Three proposed lower bounds for Ra⁷⁴⁺

In atomic units and in the continuum, 14 electrons around a fixed charge 88 have H = Σ (pᵢ²/2 − 88/rᵢ) + Σ 1/rᵢⱼ, with 91 pairs. E is the lowest energy.
Test these claims.
(a) The shells up to n hold about 2n³/3 electrons and each full one binds by 88², so E ≥ −88²·21^(1/3).
(b) Bazley's projection gives a pair a repulsion of at least 1408/35, from ⟨r₁₂⟩ = 35/1408. With 91 pairs added to the bare shells, E ≥ −3872·(2 + 8/4 + 4/9) + 91·1408/35.
(c) Two electrons in the bare 1s orbital repel by at least 1408/35, from ⟨r₁₂⟩ = 35/1408. Adding that to the bare shells, E ≥ −3872·(2 + 8/4 + 4/9) + 1408/35.

Final and intermediate bounds are rounded outwards (lower ones down, upper ones up). Gaps come from the printed bounds.

1. A trial state. For this bound, take the filling 1s² 2p⁶ 2s² 3d⁴, which needn't be the atom's own. Average over determinants and drop exchange. By Newton's theorem each pair repels by at most ⟨1/r⟩ of its later member, so each subshell sees a point charge Z* and can be hydrogenic. Within a nodeless one there is a further factor 1 − C(4n, 2n)/16ⁿ, at most 5/8 for 1s, 0.73 for 2p and 0.78 for 3d. Some combination of hydrogenic 1s and 2s is orthogonal to the 1s already chosen, and serves as 2s with energy at most −Z*²/8.
1s²: Z* = 88 − 5/16 = 87.6875, energy −2·87.6875²/2 ≤ −7689
2p⁶: Z* = 88 − 2 − 2.5·0.73 = 84.175, energy −6·84.175²/8 ≤ −5314
2s²: Z* = 88 − 8 − 0.5 = 79.5, energy −2·79.5²/8 ≤ −1580
3d⁴: Z* = 88 − 10 − 1.5·0.78 = 76.83, energy −4·76.83²/18 ≤ −1311
The sum gives E ≤ −15894.

2. A bound that holds. Without repulsion the levels −3872/n² fill as 2, 8, 4, so E ≥ −3872·(2 + 8/4 + 4/9) = −154880/9 ≥ −17209.

3. The claims.
(a) comes to −21366 (rounded down), and is sound. The shells up to n hold n(n + 1)(2n + 1)/3, which is more, so the estimate errs on the safe side: exact filling gives −3872·(2 + 8/4 + 4/9) ≥ −17209.
(b) comes to −13549 (rounded down), and is false: the trial state lies at least 2345 below it. The projection only counts pairs with both electrons in 1s, and at most one of the 91 is there.
(c) comes to −17169 (rounded down), and is sound. Bazley's projection gives Σ 1/rᵢⱼ ≥ (1408/35)n↑n↓ for the 1s occupations, and avoiding it by a move to n = 3 costs 30976/9.

Result: −17169 ≤ E ≤ −15894. Relative to the trial state's total binding, 15894, the gaps are 8.3% (no repulsion), 34.4% (claim (a)) and 8.0% (claim (c)).